Masses 1, 2, 5 and 5 with charges 3, 1, 1 and 2 in a 3D trap, at coupling 0.2

In the 3D continuum (ħ = 1), with no exchange symmetry imposed,
H = p₁²/2 + p₂²/4 + p₃²/10 + p₄²/10 + 3r₁²/2 + r₂²/2 + r₃²/2 + r₄² + 0.6/r₁₂ + 0.6/r₁₃ + 1.2/r₁₄ + 0.2/r₂₃ + 0.4/r₂₄ + 0.4/r₃₄.
Bound the lowest energy E.

Final and intermediate bounds are rounded outwards (lower ones down, upper ones up), with their coefficients rounded in the safe direction. Gaps come from the printed bounds.

1. No repulsion. Dropping the positive repulsion leaves independent oscillators, so E ≥ (3/2)(√3 + √2/2 + √5/5 + √10/5) ≥ 5.278.

2. Tangents. By convexity in r², g/r ≥ 3g/(2d) − gr²/(2d³):
d = 1.6: 0.6/r₁₂ ≥ 0.5625 − 0.147r₁₂²/2
d = 1.4: 0.6/r₁₃ ≥ 0.6428 − 0.219r₁₃²/2
d = 1.4: 1.2/r₁₄ ≥ 1.2857 − 0.438r₁₄²/2
d = 1.5: 0.2/r₂₃ ≥ 0.2 − 0.060r₂₃²/2
d = 1.4: 0.4/r₂₄ ≥ 0.4285 − 0.146r₂₄²/2
d = 1.3: 0.4/r₃₄ ≥ 0.4615 − 0.183r₃₄²/2
The potential is then at least 3.581 + Σ Kᵢⱼrᵢ·rⱼ/2, with K = [2.196, 0.147, 0.219, 0.438; 0.147, 0.647, 0.06, 0.146; 0.219, 0.06, 0.538, 0.183; 0.438, 0.146, 0.183, 1.233].

3. A sum of squares. For symmetric B and the mass matrix M, Σ ‖(∇ⱼ + (Br)ⱼ)ψ‖²/(2mⱼ) ≥ 0 says that the kinetic energy plus r·BM⁻¹Br/2 is at least (3/2)Σ Bᵢᵢ/mᵢ. B = [1.47, 0.07, 0.12, 0.22; 0.07, 1.12, 0.05, 0.12; 0.12, 0.05, 1.58, 0.19; 0.22, 0.12, 0.19, 2.4] leaves
K − BM⁻¹B = [0.02009, −0.00158, −0.00543, 0.00024; −0.00158, 0.01152, 0.00324, 0.0039; −0.00543, 0.00324, 0.01585, 0.00236; 0.00024, 0.0039, 0.00236, 0.01818],
which is diagonally dominant, hence nonnegative. Dropping it, E ≥ 3.581 + (3/2)(1.47 + 1.12/2 + 1.58/5 + 2.4/5) = 7.82.

4. A Gaussian trial state. In exp(−r·Cr/20), ⟨pᵢ²⟩ = 0.15Cᵢᵢ, and each Cartesian component has the covariance 5C⁻¹. A component of rᵢⱼ has the variance σ² = 5(C⁻¹ᵢᵢ + C⁻¹ⱼⱼ − 2C⁻¹ᵢⱼ), and ⟨1/rᵢⱼ⟩ = √(2/π)/σ. Take C = [14, 1, 1, 3; 1, 11, 1, 1; 1, 1, 15, 2; 3, 1, 2, 22], whose leading minors are 14, 153, 2272, 47943, with C⁻¹ = [3553, −267, −158, −458; −267, 4419, −258, −141; −158, −258, 3259, −263; −458, −141, −263, 2272]/47943.
Kinetic energy: 0.075(14 + 11/2 + 15/5 + 22/5) = 2.0175
Trap: (15/2)(3·3553 + 4419 + 3259 + 2·2272)/47943 ≤ 3.5795
Repulsion: √(19177.2/π)·(0.6/√8506 + 0.6/√7128 + 1.2/√6741 + 0.2/√8194 + 0.4/√6973 + 0.4/√6057) ≤ 3.1539
So E ≤ 2.0175 + 3.5795 + 3.1539 ≤ 8.751.

Result: 7.82 ≤ E ≤ 8.751. The gap is 26.8% of the trial energy's rise above step 1, 3.473.

Second case. With no exchange symmetry imposed,
H = p₁²/2 + p₂²/4 + p₃²/10 + p₄²/10 + 3r₁²/2 + r₂²/2 + r₃²/2 + r₄² + 1.5/r₁₂ + 1.5/r₁₃ + 3/r₁₄ + 0.5/r₂₃ + 1/r₂₄ + 1/r₃₄.

1. No repulsion. As in the last case.

2. Tangents. By convexity in r², g/r ≥ 3g/(2d) − gr²/(2d³):
d = 1.8: 1.5/r₁₂ ≥ 1.25 − 0.258r₁₂²/2
d = 1.7: 1.5/r₁₃ ≥ 1.3235 − 0.306r₁₃²/2
d = 1.6: 3/r₁₄ ≥ 2.8125 − 0.733r₁₄²/2
d = 2: 0.5/r₂₃ ≥ 0.375 − 0.063r₂₃²/2
d = 1.7: 1/r₂₄ ≥ 0.8823 − 0.204r₂₄²/2
d = 1.6: 1/r₃₄ ≥ 0.9375 − 0.245r₃₄²/2
The potential is then at least 7.5808 + Σ Kᵢⱼrᵢ·rⱼ/2, with K = [1.703, 0.258, 0.306, 0.733; 0.258, 0.475, 0.063, 0.204; 0.306, 0.063, 0.386, 0.245; 0.733, 0.204, 0.245, 0.818].

3. A sum of squares. B = [1.28, 0.14, 0.18, 0.44; 0.14, 0.94, 0.04, 0.17; 0.18, 0.04, 1.28, 0.27; 0.44, 0.17, 0.27, 1.71] leaves
K − BM⁻¹B = [0.0096, −0.0034, 0.00296, −0.0023; −0.0034, 0.0075, −0.00042, 0.0022; 0.00296, −0.00042, 0.01054, 0.00094; −0.0023, 0.0022, 0.00094, 0.01055],
which is diagonally dominant, hence nonnegative. Dropping it, E ≥ 7.5808 + (3/2)(1.28 + 0.94/2 + 1.28/5 + 1.71/5) ≥ 11.102.

4. A Gaussian trial state. Take C = [12, 2, 2, 5; 2, 8, 1, 2; 2, 1, 10, 3; 5, 2, 3, 16], whose leading minors are 12, 92, 884, 11753, with C⁻¹ = [1164, −197, −118, −317; −197, 1558, −81, −118; −118, −81, 1264, −190; −317, −118, −190, 884]/11753.
Kinetic energy: 0.075(12 + 8/2 + 10/5 + 16/5) = 1.59
Trap: (15/2)(3·1164 + 1558 + 1264 + 2·884)/11753 ≤ 5.1575
Repulsion: √(4701.2/π)·(1.5/√3116 + 1.5/√2664 + 3/√2682 + 0.5/√2984 + 1/√2678 + 1/√2528) ≤ 6.2756
So E ≤ 1.59 + 5.1575 + 6.2756 ≤ 13.024.

Result: 11.102 ≤ E ≤ 13.024. The gap is 24.8% of the trial energy's rise above step 1, 7.746.

Third case. With no exchange symmetry imposed,
H = p₁²/2 + p₂²/4 + p₃²/10 + p₄²/10 + 3r₁²/2 + r₂²/2 + r₃²/2 + r₄² + 3/r₁₂ + 3/r₁₃ + 6/r₁₄ + 1/r₂₃ + 2/r₂₄ + 2/r₃₄.

1. No repulsion. Dropping the positive repulsion leaves independent oscillators, so E ≥ (3/2)(√3 + √2/2 + √5/5 + √10/5) ≥ 5.27.

2. Tangents. By convexity in r², g/r ≥ 3g/(2d) − gr²/(2d³):
d = 2: 3/r₁₂ ≥ 2.25 − 0.375r₁₂²/2
d = 2: 3/r₁₃ ≥ 2.25 − 0.375r₁₃²/2
d = 2: 6/r₁₄ ≥ 4.5 − 0.75r₁₄²/2
d = 2: 1/r₂₃ ≥ 0.75 − 0.125r₂₃²/2
d = 2: 2/r₂₄ ≥ 1.5 − 0.25r₂₄²/2
d = 2: 2/r₃₄ ≥ 1.5 − 0.25r₃₄²/2
The potential is then at least 12.75 + Σ Kᵢⱼrᵢ·rⱼ/2, with K = [1.5, 0.375, 0.375, 0.75; 0.375, 0.25, 0.125, 0.25; 0.375, 0.125, 0.25, 0.25; 0.75, 0.25, 0.25, 0.75].

3. A sum of squares. B = [1.18, 0.24, 0.25, 0.48; 0.24, 0.58, 0.12, 0.22; 0.25, 0.12, 0.89, 0.24; 0.48, 0.22, 0.24, 1.54] leaves
K − BM⁻¹B = [0.02022, −0.00492, −0.00194, −0.00264; −0.00492, 0.01164, −0.00172, −0.00252; −0.00194, −0.00172, 0.01036, 0.00016; −0.00264, −0.00252, 0.00016, 0.00956],
which is diagonally dominant, hence nonnegative. Dropping it, E ≥ 12.75 + (3/2)(1.18 + 0.58/2 + 0.89/5 + 1.54/5) ≥ 15.68.

4. A Gaussian trial state. Take C = [12, 2, 3, 6; 2, 6, 1, 2; 3, 1, 7, 3; 6, 2, 3, 12], whose leading minors are 12, 68, 422, 3588, with C⁻¹ = [422, −66, −96, −176; −66, 648, −36, −66; −96, −36, 600, −96; −176, −66, −96, 422]/3588.
Kinetic energy: 0.075(12 + 6/2 + 7/5 + 12/5) = 1.41
Trap: (15/2)(3·422 + 648 + 600 + 2·422)/3588 ≤ 7.020
Repulsion: √(1435.2/π)·(3/√1202 + 3/√1214 + 6/√1196 + 1/√1320 + 2/√1202 + 2/√1214) ≤ 10.447
So E ≤ 1.41 + 7.020 + 10.447 ≤ 18.88.

Result: 15.68 ≤ E ≤ 18.88. The gap is 23.5% of the trial energy's rise above step 1, 13.61.